Temple's inequality for a well between two plateaus

(a) A particle on the line has H = −d²/dx² + V with V = 12 tanh⁴x − (1/4) tanh³x (ħ²/2m = 1). E₀ is its lowest energy. Enclose E₀ from the mean and variance of H in simple states, with a proved bound on the next level.
(b) As in (a), with V = 60 tanh⁴x − (1/4) tanh³x.

Bounds are rounded outwards (lower ones down, upper ones up), and energy variances are rounded up. Gaps and percentages come from the rounded numbers as printed.

(a) Put t = tanh x ∈ (−1, 1), so that t′ = 1 − t² and V = 12t⁴ − t³/4, which tends to 49/4 on the left and 47/4 on the right.

Let E₁ be the bottom of the rest of the spectrum. The Rosen–Morse potential V₀ = 12t² has levels eₙ = 12 − (3 − n)² while 3 − n > 0, and a continuum from 12. Since
  V − V₀ + 19/6 = 12t⁴ − t³/4 − 12t² + 19/6 = 12(t² − t/96 − 1/2)² + (1 − t)(t/768 + 97/768) + 31/768 ≥ 0
min–max gives E₁ ≥ 8 − 19/6 = 29/6.

If E₁ ≥ ρ, then (H − E₀)(H − ρ) ≥ 0, so a state of mean energy η < ρ and variance σ² gives Temple's bounds η − σ²/(ρ − η) ≤ E₀ ≤ η. Take ρ = 29/6.

For ψ = φ = (sech x)^(5/2), (H − 5/2)ψ = (12t⁴ − t³/4 − 35t²/4)φ. Averaging over the normalized φ², (n + 5)⟨tⁿ⁺¹⟩ = n⟨tⁿ⁻¹⟩, so ⟨t²⟩ = 1/6, ⟨t³⟩ = 0, ⟨t⁴⟩ = 1/16, ⟨t⁵⟩ = 0, ⟨t⁶⟩ = 1/32, ⟨t⁷⟩ = 0 and ⟨t⁸⟩ = 7/384. Then
  (ψ, (H − 5/2)ψ) = ⟨12t⁴ − t³/4 − 35t²/4⟩ = 3/4 − 35/24 = −17/24
  ‖(H − 5/2)ψ‖² = ⟨144t⁸ − 6t⁷ − 3359t⁶/16 + 35t⁵/8 + 1225t⁴/16⟩ = 21/8 − 3359/512 + 1225/256 = 435/512
so η = 5/2 − 17/24 = 43/24 and σ² = 435/512 − (17/24)² = 1603/4608. Thus E₀ ≥ 43/24 − (1603/4608)/(29/6 − 43/24) = 23509/14016 > 1.677.

So 1.677 ≤ E₀ ≤ 1.792, a gap of 6.5% of the zero-point energy. Numerically (uncertified) E₀ ≈ 1.7705. On the same scale the lower bound misses it by 5.3%, and the upper by 1.2%. Weinstein's η − σ, which is first order in σ, gives only E₀ ≥ 1.201 for this state.

(b) Put t = tanh x ∈ (−1, 1), so that t′ = 1 − t² and V = 60t⁴ − t³/4, which tends to 241/4 on the left and 239/4 on the right.

The Rosen–Morse potential V₀ = 30t² has levels eₙ = 30 − (5 − n)² while 5 − n > 0, and a continuum from 30. Since
  V − V₀ + 31/8 = 60t⁴ − t³/4 − 30t² + 31/8 = (t + 1/2)²[60(t − 241/480)² + 263/3840] + (9/160)(t − 7/6)² ≥ 0
min–max gives E₁ ≥ 14 − 31/8 = 81/8.

Take ρ = 81/8.

For ψ = φ = (sech x)^(9/2), (H − 9/2)ψ = (60t⁴ − t³/4 − 99t²/4)φ. Averaging over the normalized φ², (n + 9)⟨tⁿ⁺¹⟩ = n⟨tⁿ⁻¹⟩, so ⟨t²⟩ = 1/10, ⟨t³⟩ = 0, ⟨t⁴⟩ = 1/40, ⟨t⁵⟩ = 0, ⟨t⁶⟩ = 1/112, ⟨t⁷⟩ = 0 and ⟨t⁸⟩ = 1/256. Then
  (ψ, (H − 9/2)ψ) = ⟨60t⁴ − t³/4 − 99t²/4⟩ = 3/2 − 99/40 = −39/40
  ‖(H − 9/2)ψ‖² = ⟨3600t⁸ − 30t⁷ − 47519t⁶/16 + 99t⁵/8 + 9801t⁴/16⟩ = 225/16 − 47519/1792 + 9801/640 = 25619/8960
so η = 9/2 − 39/40 = 141/40 and σ² = 25619/8960 − (39/40)² < 1.91. Thus E₀ ≥ 141/40 − 1.91/(81/8 − 141/40) = 4271/1320 > 3.235.

So 3.235 ≤ E₀ ≤ 3.525, a gap of 8.4% of the zero-point energy. Numerically (uncertified) E₀ ≈ 3.4720. On the same scale the lower bound misses it by 6.8%, and the upper by 1.5%. Weinstein's η − σ, which is first order in σ, gives only E₀ ≥ 2.142 for this state.